Quantum free energy of scalar vibrations on the bow-tie lattice with two types of bond at T = 1/4

The infinite bow-tie lattice has sites A and B in each cell (r₁,r₂). With a bare letter meaning cell 0, the bonds of type 1 are the translates of A–A(1,0), A–B and A–B(0,−1); those of type 2 are the translates of A–B(−1,0) and A–B(−1,−1). Each site has one displacement u, with mass 1. Bonds have energy ½κ(u − u′)², with κ = 3 on type 1 and 1 on type 2. With ħ and Boltzmann's constant 1, bound W, the excess of the quantum over the classical free energy per mode.

Bounds are rounded outwards (lower ones down, upper ones up), and the gaps between them come from the printed numbers.

W is the mean of g = T ln(sinh y/y), y = 2√x, over the eigenvalues x = ω² of D, the matrix of force constants. As a sum of T ln(1 + x/ν²) over Matsubara frequencies ν, g(x) has derivatives of alternating sign. The absolute entries of D map the site weights (2, 1) to (48, 24), at most 24 times as much, so x ≤ 24.

Summing the squares in a row of Dᵏ gives the diagonal of D²ᵏ.
At A, D²: 14² + 4×3² + 2×1² = 234; D⁴: 234² + 2×78² + 2×63² + 2×13² + 2×10² + 4×9² + 6×3² = 75778; D⁶: 4148² + 2×1749² + 2×1161² + 2×342² + 2×324² + 2×288² + 2×123² + 2×72² + 4×48² + 2×33² + 4×27² + 2×19² + 4×18² + 4×9² + 2×3² = 26686812.
At B, D²: 8² + 2×3² + 2×1² = 84; D⁴: 84² + 2×63² + 2×13² + 2×10² + 2×9² + 2×6² + 6×3² = 15820; D⁶: 2×1161² + 1076² + 2×288² + 2×282² + 2×123² + 2×120² + 2×72² + 4×60² + 2×33² + 2×27² + 2×19² + 2×18² + 8×9² + 2×3² = 4268052.

For k = 0, 1, …, the moments mₖ = ⟨xᵏ⟩ begin 1, 11, 159, 2612, 45799, 832536, 15477432, 292282428. The means of (24 − x)xᵏ begin 13, 105, 1204, 16889, 266640, 4503432.

A Gauss, Radau or Lobatto rule replaces the spectrum by a few weighted nodes with the same moments up to order K, fixing none, one or both ends of x's range as nodes. The others are the roots of a polynomial that is orthogonal under the weight which vanishes at those ends. The rule integrates a Hermite interpolant of g, whose remainder has one sign, so rules with a node at 0 give lower bounds and the others upper bounds.
K = 1: Lobatto gives (13/24) g(0) + (11/24) g(24), so W ≥ 0.781.
   Gauss gives g(11), so W ≤ 1.013.
K = 2: Radau gives (38/159) g(0) + (121/159) g(159/11), so W ≥ 0.928.
   Radau gives (169/207) g(105/13) + (38/207) g(24) ≈ 0.6640 + 0.3131, so W ≤ 0.978.
K = 3: Lobatto gives (661/4128) g(0) + 0.7306 g(172/15) + (493/4512) g(24) ≈ 0 + 0.761 + 0.186, so W ≥ 0.947.
   Gauss, from the roots of 38x² − 863x + 3451, gives 0.5288 g(5.181) + 0.47123 g(17.530) ≈ 0.3098 + 0.6545, so W ≤ 0.965.
K = 4: Radau, from the roots of 3451x² − 88481x + 459497, gives 0.07599 g(0) + 0.53770 g(7.2345) + 0.38631 g(18.405) ≈ 0 + 0.40377 + 0.55412, so W ≥ 0.9578.
   Radau, from the roots of 4627x² − 93137x + 323729, gives 0.45094 g(4.4673) + 0.502725 g(15.6618) + 0.0463314 g(24) ≈ 0.23588 + 0.64765 + 0.07903, so W ≤ 0.9626.
K = 5: Lobatto, from the roots of 323729x² − 7662844x + 35796239, gives 0.05881 g(0) + 0.49752 g(6.4040) + 0.420915 g(17.2666) + 0.022755 g(24) ≈ 0 + 0.34160 + 0.57875 + 0.03881, so W ≥ 0.9591.
   Gauss, from the roots of 34915x³ − 1125843x² + 9887058x − 20946581, gives 0.278207 g(3.11947) + 0.40355 g(10.118) + 0.31824 g(19.008) ≈ 0.10964 + 0.38522 + 0.46629, so W ≤ 0.9612.

Gaps are relative to the last row's midpoint, W ≈ 0.960, and some odd K are skipped.
K | W ≥ | W ≤ | gap/W
6 | 0.95995 | 0.96079 | 0.088%
7 | 0.96013 | 0.96052 | 0.041%
8 | 0.96031 | 0.96047 | 0.017%
10 | 0.960378 | 0.960411 | 0.0034%
12 | 0.9603909 | 0.9603977 | 0.00071%
14 | 0.9603936 | 0.9603953 | 0.00018%
15 | 0.96039395 | 0.96039469 | 7.7×10⁻⁵%
These rules and 20 exact moments took 0.1 s. The Wigner–Kirkwood series begins 11/6 − 53/15 + 41792/2835 − 366392/4725 ≈ −64.50, with growing terms. Over a range of T, K = 8 gives:
T | W ≥ | W ≤
1 | 0.414041 | 0.414042
1/2 | 0.683204 | 0.683206
1/4 | 0.96031 | 0.96047
1/8 | 1.1817 | 1.1829
1/16 | 1.3346 | 1.3373

Doubling the mass of every A changes the moments to 1, 15/2, 275/4, 2745/4, 114819/16, …, and K = 15 then gives 0.74135269 ≤ W′ ≤ 0.74135273. The reduced isotopic partition-function ratio r per A has ln r = 2(W − W′)/T, so 1.7523297 ≤ ln r ≤ 1.7523360, where Bigeleisen and Mayer's first-order formula gives 4.67.